Two strictly correlated electrons in a dome-shaped cloud with a dome-shaped core

In continuous three-dimensional space, two electrons have a density ρ that is the sum of a part ∝ (1 − r²/4)^(3/2) for r < 2, holding 0.25, and a part ∝ (1 − r²/36)³ for r < 6, holding 1.75. Pairs at distance d repel with w = exp(−d/5)/d. V is the least mean repulsion of any plan, a joint distribution of the two positions with density ρ.

Bounds on the repulsion are rounded outwards (lower ones down, upper ones up). Gaps come from the printed numbers.

The distance is at most r₁ + r₂, with equality on opposite sides of the centre. Its mean is therefore at most ∫rρ ≈ 0.25·1.164 + 1.75·(189/64) ≈ 5.459, and as w is falling and convex, V ≥ w(∫rρ) ≥ 0.0614. Convexity also makes it best to match small radii with large ones, since swapping partners brings two distances closer together whenever one pair has both larger radii. With N(r) the mean number within r, the optimal plan has N(r₁) = t and N(r₂) = 2 − t, for t uniform in (0, 1). The two radii meet at r = 2.76.

To bound its energy, cut t into K equal slices. Since w is convex, a pair's mean repulsion in a slice is at least w at its mean distance (Jensen), and at most the chord of w there, drawn across all distances that the positions' ranges allow (w at the least, if they are unbounded). For K = 5, with the chords from unrounded radii:
t | inner radius | outer radius | mean distance | repulsion ≥ | ≤
0 to 0.2 | 0 to 1.17 | 4.27 to 6.00 | 0.8511 + 4.674 | 0.0599 | 0.0710
0.2 to 0.4 | 1.17 to 1.59 | 3.80 to 4.27 | 1.38 + 4.02 | 0.0628 | 0.0641
0.4 to 0.6 | 1.59 to 2.01 | 3.42 to 3.80 | 1.791 + 3.606 | 0.0629 | 0.0639
0.6 to 0.8 | 2.01 to 2.41 | 3.09 to 3.42 | 2.213 + 3.254 | 0.0612 | 0.0621
0.8 to 1 | 2.41 to 2.76 | 2.76 to 3.09 | 2.583 + 2.921 | 0.0604 | 0.0611

Averaging over the slices, with the last upper bound standing for V in gap/V:
K | V ≥ | V ≤ | gap/V | time
1 | 0.0614 | 0.1239 | 102% | <0.01 s
2 | 0.0614 | 0.0767 | 25% | <0.01 s
5 | 0.06144 | 0.06444 | 4.9% | 0.01 s
20 | 0.061500 | 0.061769 | 0.44% | 0.03 s
100 | 0.0615012 | 0.0615196 | 0.030% | 0.1 s
500 | 0.06150130 | 0.06150267 | 0.0022% | 0.6 s

The dual certificate is the Kantorovich potential u, with u′(r) = w′(r + f), where f is the partner's radius, and u(∞) = 0. Then u(r₁) + u(r₂) − w(d) is greatest on the plan, where it equals 0.1867, so V = ∫ρu − 0.1867. Uncertified values:
r | N(r) | f | w(r + f) | u(r) | u(f)
0.4 | 0.010 | 5.28 | 0.0565 | 0.1786 | 0.0645
0.7 | 0.050 | 4.866 | 0.0590 | 0.1721 | 0.0736
1 | 0.134 | 4.475 | 0.0611 | 0.1652 | 0.0826
1.4 | 0.307 | 3.995 | 0.0630 | 0.1556 | 0.0940
1.7 | 0.457 | 3.684 | 0.0633 | 0.1483 | 0.1016
2 | 0.597 | 3.43 | 0.0622 | 0.1411 | 0.1078
2.3 | 0.743 | 3.18 | 0.0610 | 0.1340 | 0.1136
2.6 | 0.909 | 2.907 | 0.0604 | 0.1270 | 0.1200
2.8 | 1.027 | 2.71 | 0.0603 | 0.1224 | 0.1245
3.3 | 1.327 | 2.161 | 0.0614 | 0.1109 | 0.1372
3.8 | 1.602 | 1.582 | 0.0633 | 0.0988 | 0.1512
4.4 | 1.844 | 1.06 | 0.0615 | 0.0843 | 0.1638